Limits on short-range order in an alloy on the Shastry–Sutherland lattice

The infinite Shastry–Sutherland lattice has sites (1,−2), (−2,−1), (2,1), (−1,2), repeated with periods (6,0) and (0,6), with metric R² = x² + y². A fraction θ of the sites hold solute atoms (n = 1), and the rest host atoms (n = 0). Each symmetry class of pairs has a mean P = ⟨nᵢnⱼ⟩ and a Warren–Cowley parameter α = (P − θ²)/(θ − θ²).

class | R² | example | pairs per site
1 | 8 | (4,−1) to (2,1) | 1/2
2 | 10 | (2,1) to (−1,2) | 2
5 | 34 | (1,−2) to (−4,1) | 2

Bound α₅ from both sides, over all arrangements with (θ, α₁, α₂) = (1/2, −1, 0), (1/2, 0.15, 0.4), (1/3, 0.05, −0.5), (1/4, 0.3, 0.6), (2/5, −0.25, −0.4), (1/5, −0.2, −0.15), (1/3, 0.35, −0.05), (2/5, 0.35, −0.05) or (1/4, 0.3, −0.15).

An inequality that holds in every state of a small cluster can be averaged over all the cluster's symmetry images. That makes it a linear constraint on the moments (θ, P₁, P₂, P₅) in any configuration, periodic or not. Below, a, b, c, … are the values on a cluster's sites, in order, and brackets give the classes of their pairs. Coexisting domains of periodic structures attain any weighted mean of their moments.

For (1/2, −1, 0), P = (1 + α)/4.
Trivially P₁ ≥ 0, so α₁ ≥ −1. Let I be solute atoms only where y ≡ 1 mod 3 (4-site cell), with moments (1/2, 0, 1/4, 1/4). Pure I attains it.
On the pair a (4,−1), b (2,1) [in class 1], L₁ = ⟨b(1−a)⟩ = θ − P₁ ≥ 0.
P₁ = θ − L₁ ≤ 1/2, so α₁ ≤ 1. Let II be the pure host, with moments (0, 0, 0, 0). Let III be the pure solute, with moments (1, 1, 1, 1). The mixture (1/2) II + (1/2) III attains it.

Now fix α₁ = −1, so that P₁ = 0.
On the triangle a (2,1), b (−1,2), c (1,4) [bc in class 1; ab, ac in 2], the integer N = a+b+c has ⟨N⟩ = 3θ and ⟨N²⟩ = 3θ + 2P₁ + 4P₂, so (N−1)(N−2) ≥ 0 gives L₂ = 1 − 3θ + P₁ + 2P₂ ≥ 0.
P₂ = (3θ + L₂ − 1 − P₁)/2 ≥ 1/4, so α₂ ≥ 0. Pure I attains it.
On the sites of L₂, (b+c−a)(b+c−a−1) ≥ 0 gives L₃ = θ + P₁ − 2P₂ ≥ 0.
P₂ = (θ + P₁ − L₃)/2 ≤ 1/4, so α₂ ≤ 0. Pure I attains it.

Now fix α₂ = 0, so that P₁ = 0 and P₂ = 1/4.
On (4,−1), (−1,2), (1,4) [bc in 1; ab, ac in 5], (a+b+c−1)(a+b+c−2) ≥ 0 gives L₄ = 1 − 3θ + P₁ + 2P₅ ≥ 0.
P₅ = (3θ + L₄ − 1 − P₁)/2 ≥ 1/4, so α₅ ≥ 0. Pure I attains it.
On the sites of L₄, (b+c−a)(b+c−a−1) ≥ 0 gives L₅ = θ + P₁ − 2P₅ ≥ 0.
P₅ = (θ + P₁ − L₅)/2 ≤ 1/4, so α₅ ≤ 0. Pure I attains it. That forces α₅ = 0.

For (1/2, 0.15, 0.4), P = (1 + α)/4, so P₁ = 23/80 and P₂ = 7/20.
On (4,−1), (2,1), (−1,2) [ab in 1; bc in 2; ac in 5], (a−b+c)(a−b+c−1) ≥ 0 gives L₆ = θ − P₁ − P₂ + P₅ ≥ 0.
P₅ = P₁ + P₂ + L₆ − θ ≥ 11/80, so α₅ ≥ −9/20. Let IV be solute atoms only where y ≡ 1, 2, 10, 11 mod 12 (8-site cell), with moments (1/2, 1/4, 3/8, 1/8). Let V be solute atoms only where x ≡ 0 mod 2 (4-site cell), with moments (1/2, 1/2, 0, 0). The mixture (1/32) II + (17/20) IV + (7/80) V + (1/32) III attains it.
P₅ = (θ + P₁ − L₅)/2 ≤ 63/160, so α₅ ≤ 23/40. Let VI be solute atoms only where y ≡ 1, 5 mod 9 (12-site cell), with moments (1/3, 0, 0, 1/6). The mixture (1/5) II + (21/80) VI + (1/4) I + (23/80) III attains it. These bounds on α₅ span 51% of a lone pair's range, −1 to 1.

For (1/3, 0.05, −0.5), P = (1 + 2α)/9, so P₁ = 11/90 and P₂ = 0.
On a (4,−1), b (2,1), c (−1,2), d (1,4) [ab, cd in 1; bc, bd in 2; ac, ad in 5], N = a+b+c+d has ⟨N⟩ = 4θ and ⟨N²⟩ = 4θ + 4P₁ + 4P₂ + 4P₅, so (N−1)(N−2) ≥ 0 gives L₇ = 1 − 4θ + 2P₁ + 2P₂ + 2P₅ ≥ 0.
P₅ = (4θ + L₇ − 1 − 2P₁ − 2P₂)/2 ≥ 2/45, so α₅ ≥ −3/10. Let VII be solute atoms only where x − y ≡ 2 mod 3 (4-site cell), with moments (1/4, 0, 0, 0). The mixture (22/45) VII + (4/15) VI + (11/45) V attains it.
On the sites of L₇, N = b+c+d−a has ⟨N⟩ = 2θ and ⟨N²⟩ = 4θ + 4P₂ − 4P₅, so N(N−1) ≥ 0 gives L₈ = θ + 2P₂ − 2P₅ ≥ 0.
P₅ = (θ + 2P₂ − L₈)/2 ≤ 1/6, so α₅ ≤ 1/4. Let VIII be solute atoms only where x − y ≡ 0, 1, 8 mod 9 (12-site cell), with moments (1/3, 1/6, 0, 1/6). The mixture (4/15) VI + (11/15) VIII attains it. These bounds on α₅ span 37% of a lone pair's range, −1/2 to 1.

For (1/4, 0.3, 0.6), P = (1 + 3α)/16, so P₁ = 19/160 and P₂ = 7/40.
On the sites of L₇, N = a−b+c+d has ⟨N⟩ = 2θ and ⟨N²⟩ = 4θ − 4P₂ + 4P₅, so N(N−1) ≥ 0 gives L₉ = θ − 2P₂ + 2P₅ ≥ 0.
P₅ = (2P₂ + L₉ − θ)/2 ≥ 1/20, so α₅ ≥ −1/15. Let IX be solute atoms only where y ≡ 1, 2 mod 9 (12-site cell), with moments (1/3, 0, 1/6, 0). Let X be solute atoms only where x − y ≡ 0, 4, 5 mod 9 (12-site cell), with moments (1/3, 1/6, 1/6, 0). The mixture (9/20) II + (3/80) IX + (9/80) X + (2/5) IV attains it.
P₅ = (θ + P₁ − L₅)/2 ≤ 59/320, so α₅ ≤ 13/20. The mixture (3/5) II + (9/160) VI + (9/40) I + (19/160) III attains it. These bounds on α₅ span 54% of a lone pair's range, −1/3 to 1.

For (2/5, −0.25, −0.4), P = (4 + 6α)/25, so P₁ = 1/10 and P₂ = 8/125.
P₅ = (4θ + L₇ − 1 − 2P₁ − 2P₂)/2 ≥ 17/125, so α₅ ≥ −1/10. The mixture (129/250) VI + (21/250) IX + (1/5) I + (1/5) V attains it.
P₅ = (θ + P₁ − L₅)/2 ≤ 1/4, so α₅ ≤ 3/8. Let XI be solute atoms only where y ≡ 1, 5, 8, 10 mod 12 (8-site cell), with moments (1/2, 1/4, 1/8, 3/8). The mixture (171/250) VI + (36/125) XI + (7/250) III attains it. These bounds on α₅ span 29% of a lone pair's range, −2/3 to 1.

For (1/5, −0.2, −0.15), P = (1 + 4α)/25, so P₁ = 1/125 and P₂ = 2/125.
Trivially P₅ ≥ 0, so α₅ ≥ −1/4. The mixture (31/125) II + (16/25) VII + (12/125) IX + (2/125) V attains it.
P₅ = (θ + P₁ − L₅)/2 ≤ 13/125, so α₅ ≤ 2/5. The mixture (54/125) II + (66/125) VI + (4/125) I + (1/125) III attains it. These bounds on α₅ span 52% of a lone pair's range, −1/4 to 1.

For (1/3, 0.35, −0.05), P = (1 + 2α)/9, so P₁ = 17/90 and P₂ = 1/10.
Trivially P₅ ≥ 0, so α₅ ≥ −1/2. The mixture (2/15) II + (4/15) IX + (1/3) X + (4/15) V attains it.
On the sites of L₆, (b+c−a)(b+c−a−1) ≥ 0 gives L₁₀ = θ − P₁ + P₂ − P₅ ≥ 0.
P₅ = θ − P₁ + P₂ − L₁₀ ≤ 11/45, so α₅ ≤ 3/5. The mixture (13/36) II + (26/45) XI + (1/30) V + (1/36) III attains it. These bounds on α₅ span 73% of a lone pair's range, −1/2 to 1.

For (2/5, 0.35, −0.05), P = (4 + 6α)/25, so P₁ = 61/250 and P₂ = 37/250.
On (−1,−4), (2,1), (1,4) [bc in 2; ab in 5; ac in a further class 8, with R² = 68], (a+b−c)(a+b−c−1) ≥ 0 gives θ − P₂ + P₅ − P₈ ≥ 0. On the square a (−1,−4), b (4,−1), c (−4,1), d (1,4) [ab, ac, bd, cd in 5; ad, bc in 8], N = a+b+c+d has ⟨N⟩ = 4θ and ⟨N²⟩ = 4θ + 8P₅ + 4P₈, so (N−1)(N−2) ≥ 0 gives 1 − 4θ + 4P₅ + 2P₈ ≥ 0. Adding these two with weights 2 and 1 cancels P₈ and leaves L₁₁ = 1 − 2θ − 2P₂ + 6P₅ ≥ 0.
P₅ = (2θ + 2P₂ + L₁₁ − 1)/6 ≥ 2/125, so α₅ ≥ −3/5. The mixture (18/125) IX + (57/125) X + (16/125) IV + (34/125) V attains it.
P₅ = θ − P₁ + P₂ − L₁₀ ≤ 38/125, so α₅ ≤ 3/5. The mixture (27/100) II + (78/125) XI + (9/250) V + (7/100) III attains it. These bounds on α₅ span 72% of a lone pair's range, −2/3 to 1.

For (1/4, 0.3, −0.15), P = (1 + 3α)/16, so P₁ = 19/160 and P₂ = 11/320.
Trivially P₅ ≥ 0, so α₅ ≥ −1/3. The mixture (49/160) II + (1/4) VII + (33/160) IX + (19/80) V attains it.
P₅ = (θ + 2P₂ − L₈)/2 ≤ 51/320, so α₅ ≤ 31/60. The mixture (31/80) II + (3/80) VI + (3/10) VIII + (11/40) XI attains it. These bounds on α₅ span 64% of a lone pair's range, −1/3 to 1.

The searches whose results were kept took 0.09 s, with candidate clusters and inequalities already listed.